Building Bazley's bound for ¹Σ⁺, ³Σ⁺ and ³Π in CH₃⁷⁺ (line with spacings R, 2R and R, R = 1 bohr)

Two electrons move in the continuum around fixed nuclei: C, H(1), H(2) and H(3) lie on a line in that order, with spacings R, 2R and R, where R = 1. In atomic units Ĥ = h₁ + h₂ + 1/r₁₂, with h = −∇²/2 − 6/r_C − 1/r_H(1) − 1/r_H(2) − 1/r_H(3). Energies omit the nuclear repulsion, 1/1 + 6/1 + 1/2 + 1/3 + 6/3 + 6/4 ≈ 11.333. The point group is C∞v, of whose rotations about the z axis only multiples of 45° are used to sort the states. In each of the sectors ¹Σ⁺ (totally symmetric), ³Σ⁺ and ³Π (transforming like x), the levels are E₀ ≤ E₁ ≤ …, with each multiplet counted once. Which configurations carry the lower bound on E₀?

Bounds are rounded outwards (lower ones down, upper ones up). Gaps and percentages come from the printed numbers.

The states of h below −1.88 are counted by the eigenvalues above 1 of its Birman–Schwinger kernel. Expanding that in 2024 Sturmians, with a bound on the rest, shows that eigenvalue number 29 is at most 0.992, so there are only 28: 10×σ + 5×π + 3×δ + φ. Gaussian orbitals |i⟩ approximate those, and 3×π + 6×σ + δ more, marked °, allow for correlation. Bounds on their residuals prove h ≥ Σ eᵢ|i⟩⟨i| − 1.88(1 − P), where P projects on all 42. These are the main ones used below, with their radius about the centre of charge, their mean inverse distance from each kind of centre (which shows where they sit) and their e:

orbital | √⟨r²⟩ | ⟨1/r_C⟩ | ⟨1/r_H(1)⟩ | ⟨1/r_H(2)⟩ | ⟨1/r_H(3)⟩ | e
1σ | 0.931 | 6.01 | 1.00 | 0.33 | 0.25 | −19.620
2σ | 0.793 | 1.48 | 1.75 | 0.42 | 0.30 | −6.762
1π | 1.20 | 1.54 | 0.90 | 0.34 | 0.25 | −5.957
3σ | 1.59 | 1.55 | 0.66 | 0.29 | 0.22 | −5.665
4σ | 1.7 | 0.67 | 0.87 | 0.92 | 0.55 | −4.046
2π | 1.6 | 0.75 | 0.81 | 0.44 | 0.31 | −3.449
6σ | 2.1 | 0.64 | 0.67 | 0.61 | 0.55 | −3.239
3π | 2.3 | 0.72 | 0.54 | 0.28 | 0.22 | −2.984
7σ | 2.7 | 0.72 | 0.42 | 0.23 | 0.19 | −2.822
9σ | 2.8 | 0.50 | 0.56 | 0.47 | 0.52 | −2.236
5π | 3.0 | 0.44 | 0.47 | 0.31 | 0.25 | −2.069
6π° | 1.9 | 1.22 | 0.81 | 0.31 | 0.24 | −1.683
11σ° | 2.2 | 1.27 | 0.71 | 0.28 | 0.22 | −1.444
12σ° | 1.7 | 1.48 | 1.17 | 0.39 | 0.29 | −1.330
13σ° | 1.7 | 1.25 | 1.61 | 0.46 | 0.34 | −0.679
8π° | 1.0 | 4.20 | 0.98 | 0.33 | 0.25 | 7.106
16σ° | 1.0 | 9.88 | 1.03 | 0.33 | 0.25 | 13.189

Without repulsion a configuration has its bare energy, the sum of its e. A state with an electron outside P is only known to lie above −19.620 − 1.88 = −21.500, a ceiling on every bound from these orbitals. Bazley's projection restores part of the repulsion: by Cauchy–Schwarz, 1/r₁₂ is at least the operator that is (Q r₁₂ Q)⁻¹ on a set Q of configurations and 0 elsewhere, so that replacement lowers every level. A bound is set either by an eigenvalue of the matrix inside Q or by something left outside. Q starts from the lowest configuration. Each later step adds the lowest one outside if that holds the bound down, and otherwise the one that gains most at that step. The first few give a certificate: with their bare energies D on a diagonal and a rounded matrix M ≥ Q r₁₂ Q, completing squares in D + M⁻¹ − x leaves as many negative ones as there are eigenvalues below x. That is done with the exact M⁻¹ and shown rounded, without terms under 0.0005, and rounding M and x can leave it a little below the table's row for the same configurations. The conclusions use each table's last row, and not these short certificates.

¹Σ⁺ has 16·17/2 (σ⊗σ) + 8·9/2 (π⊗π) + 4·5/2 (δ⊗δ) + 1·2/2 (φ⊗φ) = 183 configurations. From above, 128 correlated Gaussians give −35.5797, which leaves 3.6603 to recover from bare (1σ)².

added to Q | its bare energy | bound set by | E₀ ≥ | recovered
(1σ)² | −19.620 − 19.620 = −39.240 | Q's matrix | −36.494 | 75.0%
1σ 16σ° | −19.620 + 13.189 = −6.431 | Q's matrix | −36.417 | 77.1%
1σ 3σ | −19.620 − 5.665 = −25.285 | Q's matrix | −36.344 | 79.1%
1σ 2σ | −19.620 − 6.762 = −26.382 | Q's matrix | −36.308 | 80.1%
1σ 12σ° | −19.620 − 1.330 = −20.950 | Q's matrix | −36.286 | 80.7%
1σ 7σ | −19.620 − 2.822 = −22.442 | Q's matrix | −36.265 | 81.3%
1σ 11σ° | −19.620 − 1.444 = −21.064 | Q's matrix | −36.222 | 82.5%
all 183 |  | Q's matrix | −35.883 | 91.7%

For the first three, with x = −36.353:

rows of M | rows of M⁻¹, to four decimals | diagonal of D + M⁻¹ − x
0.365  −0.066  −0.085 | 2.9031  0.5160  0.3008 | 0.0161
−0.066  0.411  −0.068 | 0.5160  2.5544  0.2322 | 32.4764
−0.085  −0.068  0.937 | 0.3008  0.2322  1.1114 | 12.1794

The quadratic form is about 32.476(v₂ + 0.016v₁ + 0.007v₃)² + 12.178(v₃ + 0.024v₁)² + 0.0006v₁². Outside Q nothing is below 1σ 2σ at −26.382, so E₀ ≥ −36.353, against the table's −36.344.

³Σ⁺ has 16·15/2 (σ⊗σ) + 8·7/2 (π⊗π) + 4·3/2 (δ⊗δ) = 154 configurations. From above, 256 correlated Gaussians give −25.1506, which leaves 1.2314 to recover from bare 1σ 2σ.

added to Q | its bare energy | bound set by | E₀ ≥ | recovered
1σ 2σ | −19.620 − 6.762 = −26.382 | Q's matrix | −25.328 | 85.6%
1σ 4σ | −19.620 − 4.046 = −23.666 | Q's matrix | −25.309 | 87.1%
1σ 6σ | −19.620 − 3.239 = −22.859 | Q's matrix | −25.290 | 88.7%
1σ 12σ° | −19.620 − 1.330 = −20.950 | 1σ 3σ | −25.285 | 89.1%
1σ 3σ | −19.620 − 5.665 = −25.285 | Q's matrix | −25.278 | 89.7%
1σ 9σ | −19.620 − 2.236 = −21.856 | Q's matrix | −25.265 | 90.7%
1σ 13σ° | −19.620 − 0.679 = −20.299 | Q's matrix | −25.259 | 91.2%
all 154 |  | Q's matrix | −25.196 | 96.3%

For the first three, with x = −25.292:

rows of M | rows of M⁻¹, to four decimals | diagonal of D + M⁻¹ − x
0.949  −0.214  −0.182 | 1.1025  0.1256  0.1064 | 0.0125
−0.214  2.160  −0.333 | 0.1256  0.4880  0.0814 | 2.1140
−0.182  −0.333  2.278 | 0.1064  0.0814  0.4594 | 2.8924

The quadratic form is about 2.892(v₃ + 0.037v₁ + 0.028v₂)² + 2.112(v₂ + 0.058v₁)² + 0.0014v₁². Outside Q nothing is below 1σ 3σ at −25.285, so E₀ ≥ −25.292, against the table's −25.290.

³Π has 16·8 (σ⊗π) + 8·4 (π⊗δ) + 4·1 (δ⊗φ) = 164 configurations. From above, 128 correlated Gaussians give −24.2271, which leaves 1.3499 to recover from bare 1σ 1π.

added to Q | its bare energy | bound set by | E₀ ≥ | recovered
1σ 1π | −19.620 − 5.957 = −25.577 | Q's matrix | −24.433 | 84.7%
1σ 3π | −19.620 − 2.984 = −22.604 | Q's matrix | −24.407 | 86.7%
1σ 6π° | −19.620 − 1.683 = −21.303 | Q's matrix | −24.380 | 88.7%
1σ 8π° | −19.620 + 7.106 = −12.514 | Q's matrix | −24.368 | 89.6%
1σ 2π | −19.620 − 3.449 = −23.069 | Q's matrix | −24.355 | 90.5%
1σ 5π | −19.620 − 2.069 = −21.689 | Q's matrix | −24.348 | 91.0%
1π 3σ | −5.957 − 5.665 = −11.622 | Q's matrix | −24.342 | 91.5%
all 164 |  | Q's matrix | −24.276 | 96.4%

For the first three, with x = −24.382:

rows of M | rows of M⁻¹, to four decimals | diagonal of D + M⁻¹ − x
0.875  −0.216  −0.132 | 1.2191  0.1942  0.1874 | 0.0241
−0.216  1.847  −0.509 | 0.1942  0.6333  0.2511 | 2.4113
−0.132  −0.509  1.386 | 0.1874  0.2511  0.8316 | 3.9106

The quadratic form is about 3.911(v₃ + 0.048v₁ + 0.064v₂)² + 2.395(v₂ + 0.076v₁)² + 0.0012v₁². Outside Q nothing is below 1σ 2π at −23.069, so E₀ ≥ −24.382, against the table's −24.380.

Taking out of the full Q every configuration with an orbital of one symmetry lowers the bounds by:

orbitals | ¹Σ⁺ | ³Σ⁺ | ³Π
σ | 3.357 (to bare (1σ)²) | 1.186 (to bare 1σ 2σ) | 1.301 (to bare 1σ 1π)
π | 0.111 | 0.012 | 1.301 (to bare 1σ 1π)
δ | 0.001 | under 0.001 | 0.014
φ | under 0.001 | unused | under 0.001

The full bounds took 72 s. In the vector that attains each (uncertified), the slack comes from the projected repulsion and from replacing h by e. Those two parts reach from the unrounded bound up to that vector's own true energy, and so need not add up to the gap to the Gaussians' upper bound. That gap is also given relative to the ionization energy (the ion's ground energy, from a separate trial function, less this level's upper bound: −19.586 + 35.579 = 15.993 for ¹Σ⁺, −19.586 + 25.150 = 5.564 for ³Σ⁺, −19.586 + 24.227 = 4.641 for ³Π).

sector | leading weights | true − projected repulsion | ⟨h₁ + h₂⟩ − bare | gap
¹Σ⁺ | (1σ)² 0.994, 1σ 3σ 0.0016, 1σ 2σ 0.0011 | 3.5087 − 3.2599 = 0.2488 | 0.0692 | 0.3033 (1.9%)
³Σ⁺ | 1σ 2σ 0.979, 1σ 4σ 0.0077, 1σ 3σ 0.0064 | 1.1368 − 1.1302 = 0.0066 | 0.0404 | 0.0454 (0.82%)
³Π | 1σ 1π 0.979, 1σ 3π 0.0086, 1σ 2π 0.0070 | 1.2424 − 1.2323 = 0.0101 | 0.0438 | 0.0489 (1.1%)